Rydberg blockade on a 29-site patch of the maple-leaf lattice, at detuning Δ = 2

29 atoms sit on a triangular grid of spacing 1 (dots are empty):
   1   2   3   4   5   .   .
 .   6   7   .   8   9   .
   .  10  11  12  13  14   .
15  16  17  18  19   .   .
  20  21   .  22  23  24  25
 .  26   .  27  28   .   .
   .   .   .  29   .   .   .
A radius of 1.9 blockades 95 pairs. No such pair may be doubly excited. In units of half the Rabi frequency, H = −Σ σˣᵢ − Δk on the allowed configurations, where k counts excited atoms and Δ = 2. Bound the lowest energy E₀.

Bounds, including those on Hψ/ψ, ⟨k⟩ and the cliques' levels, are rounded outwards (lower ones down, upper ones up) unless marked ≈. Widths come from the printed bounds.

Keeping the blockade only inside the cliques {1,2,6,7}, {3}, {4,5,8,9}, {10,15}, {11,12,17,18}, {13,23}, {14,19,24}, {16,20,21,26}, {22,27,28,29}, {25} enlarges the space, which can only lower the energy. Each clique is then a superatom whose drive grows as √size, with lowest level −(2 + √(4 + 4×4))/2 > −3.237, −(2 + √(4 + 4×3))/2 = −3, −(2 + √(4 + 4×2))/2 > −2.733 and −(2 + √(4 + 4×1))/2 > −2.415, so E₀ ≥ −5×3.237 − 3 − 2×2.733 − 2×2.415 = −29.481.

Off-diagonal elements are ≤ 0, so E₀ ≥ min Hψ/ψ for any ψ > 0 (Barta). The N(k) configurations with k excitations leave at most F(k) atoms free to be excited. Take ψ = 1ᵏ. Then Hψ/ψ (last column) is lowest for an excited set that leaves the most free:
k | N | such a set | its free atoms | F | −k − 2k − F ≥
0 | 1 | {} | {1…29} | 29 | −29
1 | 29 | {25} | {1…23,26,27,28,29} | 27 | −30
2 | 311 | {1,25} | {3,4,5,8…23,26,27,28,29} | 23 | −29
3 | 1599 | {15,25,26} | {1…9,11,12,13,14,17,18,19,22,23,27,28,29} | 21 | −30
4 | 4276 | {1,15,25,26} | {3,4,5,8,9,11,12,13,14,17,18,19,22,23,27,28,29} | 17 | −29
5 | 6101 | {1,3,5,14,25} | {10,12,15,16,17,18,20,21,22,23,26,27,28,29} | 14 | −29
6 | 4728 | {1,3,5,12,14,25} | {10,15,16,20,21,23,26,27,28,29} | 10 | −28
7 | 2062 | {1,3,5,14,15,25,26} | {12,17,18,22,23,27,28,29} | 8 | −29
8 | 503 | {1,3,5,12,14,23,25,29} | {10,15,16,20,21,26} | 6 | −30
9 | 65 | {1,3,5,10,12,14,23,25,29} | {20,26} | 2 | −29
10 | 4 | {1,3,5,10,12,14,20,23,25,29} | {} | 0 | −30
So this ψ gives E₀ ≥ −30.00. From above, ψ = 3.5ᵏ weights the rows by N×12.25ᵏ, mostly k = 6 (1.5%), k = 7 (8.0%), k = 8 (23.9%), k = 9 (37.9%) and k = 10 (28.5%). The unrounded weights give ⟨k⟩ ≥ 8.834, so E₀ ≤ −(2 + 2/3.5)⟨k⟩ ≤ −22.71.

Now let ψ be any function of k. Barta gives E₀ ≥ −29.17 if every ratio r(k) = ψ(k+1)/ψ(k) has F(k)r(k) ≤ 29.17 − 2k − k/r(k−1). Rounding each down:
  r(0) = 29.17/29 → 1.0058
  r(1) = (29.17 − 2 − 1/1.0058)/27 → 0.9694
  r(2) = (29.17 − 4 − 2/0.9694)/23 → 1.0046
  r(3) = (29.17 − 6 − 3/1.0046)/21 → 0.9611
  r(4) = (29.17 − 8 − 4/0.9611)/17 → 1.0004
  r(5) = (29.17 − 10 − 5/1.0004)/14 → 1.0122
  r(6) = (29.17 − 12 − 6/1.0122)/10 → 1.1242
  r(7) = (29.17 − 14 − 7/1.1242)/8 → 1.1179
  r(8) = (29.17 − 16 − 8/1.1179)/6 → 1.0022
  r(9) = (29.17 − 18 − 9/1.0022)/2 → 1.0948
and finally 29.17 − 20 − 10/1.0948 ≈ 0.036 ≥ 0. This is a tridiagonal eigenproblem with squared off-diagonals (k+1)F(k) = 29, 54, 69, 84, 85, 84, 70, 64, 54, 20. Rayleigh's upper bound replaces F(k) by its mean (k+1)N(k+1)/N(k), giving 29, 2²×311/29 ≈ 42.9, 3²×1599/311 ≈ 46.3, 4²×4276/1599 ≈ 42.8, 5²×6101/4276 ≈ 35.7, 6²×4728/6101 ≈ 27.9, 7²×2062/4728 ≈ 21.4, 8²×503/2062 ≈ 15.6, 9²×65/503 ≈ 10.5, 10²×4/65 ≈ 6.15.

Barta's and Rayleigh's bounds, each optimized separately, with parameters counted after symmetry and widths relative to the 4.7726 that driving provably gains below −20:
  ψ(k), from the two tridiagonal eigenvalues (10 parameters): [−29.1680, −22.7506], 134%
  a factor per excited atom (29 parameters, 0.5 s): [−26.8632, −24.7160], 45%
  × a function of k (38 parameters, 0.6 s): [−26.2224, −24.7176], 32%
  × a factor per free atom (63 parameters, 7 s): [−24.9702, −24.7686], 4.2%
  eigenvector (all 19,679 configurations): [−24.7727, −24.7726]

With 63 parameters, the ψ found by minimizing ⟨H⟩ has min Hψ/ψ ≈ −30.42, while Barta's best ψ has ⟨H⟩ ≈ −24.72.

Eigenvectors also give E₀ ≥ −22.7406 at Δ = 1.75 and −26.8757 at 2.25. By concavity in Δ, the ground state's ⟨k⟩ lies between 4(24.7726 − 22.7406) = 8.128 and 4(26.8757 − 24.7726) = 8.4124.